Bounds on the magnetization curve of the spin-1/2 Heisenberg antiferromagnet on the line graph of the PtS net, J = (2/3, 2/3, 1/4, 1, 3/4)

Spins 1/2 sit on the infinite line graph of the PtS net (a site on each of its bonds, with two sites joined if those bonds meet). Its 3D cell has eight sites (A1 to A8), and A4(0,1,0) is A4 shifted by (0,1,0) cells. Each cell's 24 bonds form five symmetry classes:
class 1, J₁ = 2/3: A1–A2, A3–A4, A5–A8, A6–A7 (making dimers)
class 2, J₂ = 2/3: A1–A4(0,1,0), A2–A3(0,1,0), A5–A6, A7–A8 (making dimers)
class 3, J₃ = 1/4: A1–A3(0,1,0), A2–A4(0,1,0), A5–A7, A6–A8 (making dimers)
class 4, J₄ = 1: A1–A6(1,0,1), A1–A8(0,0,1), A2–A5, A2–A7(1,0,0), A3–A6(1,0,1), A3–A8(0,0,1), A4–A5, A4–A7(1,0,0) (making squares)
class 5, J₅ = 3/4: A1–A3, A2–A4, A5–A7(1,0,0), A6–A8(−1,0,0) (making dimers)
H = Σ J Sᵢ·Sⱼ − h Σ Sᶻᵢ counts each bond once, with ħ = 1. Bound the ground-state energy per site e at every h ≥ 0, and the field h* at which all spins become polarized.

Decimal bounds and ranges are rounded outwards (lower ends down, upper ends up). Gaps and the trial energy's size come from the rounded bounds.

Let c₁, c₂, c₃, c₄, c₅ be the mean of ⟨S·S⟩ over each class, and m that of ⟨Sᶻ⟩. Then e = (1/3)c₁ + (1/3)c₂ + (1/8)c₃ + c₄ + (3/8)c₅ − hm. A piece with total spin T has Tᶻ ≤ T, so any rising line under its levels, plotted against T, is an operator inequality in Tᶻ. Averaged over the piece's symmetry copies, it holds for these means in any state. S₁, S₂, … are a piece's spins as listed, and a sum of spins shares its letter with its quantum number.

The bond A1–A2 has levels −3/4, 1/4 at T = 0, 1, so c₁ ≥ max[−3/4, 2m − 3/4].
The bond A1–A4(0,1,0) likewise gives c₂ ≥ max[−3/4, 2m − 3/4].
The bond A1–A3(0,1,0) likewise gives c₃ ≥ max[−3/4, 2m − 3/4].
The bond A1–A6(1,0,1) likewise gives c₄ ≥ max[−3/4, 2m − 3/4].
The bond A1–A3 likewise gives c₅ ≥ max[−3/4, 2m − 3/4].
(a) On the triangle {A1, A3, A8(0,0,1)}, T = S₁+S₂+S₃ gives S₁·S₂ + S₁·S₃ + S₂·S₃ = (1/2)T(T+1) − 9/8. Its lowest level for each T is −3/4, 3/4 at T = 1/2, 3/2, and Tᶻ averages to 3m. So
  2c₄ + c₅ ≥ max[−3/4, (9/2)m − 3/2].
(b) The triangle {A1, A2, A3(0,1,0)} has the levels of (a), and Tᶻ averages to 3m. So
  c₁ + c₂ + c₃ ≥ max[−3/4, (9/2)m − 3/2].
(c) On the bow tie {A1, A2, A4(0,1,0), A8(0,0,1), A6(1,0,1)}, K = S₂+S₃, L = S₄+S₅, M = K+L and T = S₁+M give 2S₁·M + S₄·S₅ + S₂·S₃ = T(T+1) − M(M+1) + (1/2)L(L+1) + (1/2)K(K+1) − 9/4. Its lowest level for each T is −5/2, −5/2, 5/2 at T = 1/2, 3/2, 5/2, and Tᶻ averages to 5m. So
  2c₁ + 2c₂ + c₃ + 4c₄ + c₅ ≥ max[−5/2, 25m − 10].

Minimizing e under these, with c₁ ≤ 1/4, c₂ ≤ 1/4, c₃ ≤ 1/4, c₄ ≤ 1/4, c₅ ≤ 1/4 and |m| ≤ 1/2, gives a broken line:
h | optimal c₁, c₂, c₃, c₄, c₅ | optimal m | e ≥
0 to 1/12 | −1/4, −3/4, 1/4, 0, −3/4 | 0 | −7/12
1/12 to 35/24 | −5/12, −5/12, 1/4, −1/6, −5/12 | 1/6 | −41/72 − (1/6)h
35/24 to 43/12 | −23/68, −23/68, 7/68, −23/68, 7/68 | 7/34 | −209/408 − (7/34)h
above 43/12 | 1/4, 1/4, 1/4, 1/4, 1/4 | 1/2 | 13/24 − (1/2)h
As e is concave in h, and its slope is at least −1/2, only the corners need proof, each by a positive combination of the inequalities:
  h = 0: e = (1/12)(−c₃) + (1/4)(2c₄ + c₅) + (1/12)(c₁ + c₂ + c₃) + (1/8)(2c₁ + 2c₂ + c₃ + 4c₄ + c₅) ≥ −1/48 − 3/16 − 1/16 − 5/16 = −7/12
  h = 1/12: e = (1/24)(−c₃) + (1/24)(c₅ − 2m) + (1/6)(2c₄ + c₅) + (1/6)(2c₁ + 2c₂ + c₃ + 4c₄ + c₅) ≥ −1/96 − 1/32 − 1/8 − 5/12 = −7/12
  h = 35/24: e = (1/12)(c₁ − 2m) + (1/12)(c₂ − 2m) + (1/8)(4c₄ + 2c₅ − 9m) + (1/8)(2c₁ + 2c₂ + c₃ + 4c₄ + c₅) ≥ −1/16 − 1/16 − 3/8 − 5/16 = −13/16
  h = 43/12: e = (5/24)(c₁ − 2m) + (5/24)(c₂ − 2m) + (1/4)(c₄ − 2m) + (3/16)(4c₄ + 2c₅ − 9m) + (1/16)(2c₁ + 2c₂ + 2c₃ − 9m) ≥ −5/32 − 5/32 − 3/16 − 9/16 − 3/16 = −5/4

Trial states give upper bounds. In the cone state the spins have azimuth 0° at A1, 180° at A2, 0° at A3, 180° at A4, 0° at A5, 180° at A6, 0° at A7, 180° at A8 in every cell, and one polar angle θ. So e ≤ −(7/24) sin²θ + (13/24) cos²θ − (1/2)h cos θ, which is least at cos θ = (3/10)h, up to 1.
State 1 has A1, A3, A5 and A7 down and the rest up: c₁ = −1/4, c₂ = −1/4, c₃ = 1/4, c₄ = −1/4, c₅ = 1/4 and m = 0, so e ≤ −7/24.
State 2 has all spins up: c₁ = 1/4, c₂ = 1/4, c₃ = 1/4, c₄ = 1/4, c₅ = 1/4 and m = 1/2, so e ≤ 13/24 − (1/2)h.

The pieces are added one at a time below. Gaps are relative to 0.291, the size of the trial energy at h = 0. The last column is what the inequalities allow once e is at most the trial energy, before that is rounded.
h | e ≥ from bonds | with (a) | with (b) | with (c) | e ≤ | gap | m over its saturated value
0 | −1.625 | −1.000 | −0.709 | −0.584 | −0.291 (state 1) | 101% | ≤ 0.54
1 | −1.625 | −1.000 | −0.834 | −0.737 | −0.366 (cone) | 127% | ≤ 0.69
2 | −1.625 | −1.053 | −0.987 | −0.925 | −0.591 (cone) | 115% | ≤ 0.84
3 | −1.625 | −1.216 | −1.153 | −1.130 | −0.966 (cone) | 56% | 0.26 to 0.98

Above h = 43/12 the lower bound equals the polarized state's energy, so h* ≤ 43/12. The cone is lower than that state up to h = 10/3. So 3.333 ≤ h* ≤ 3.584.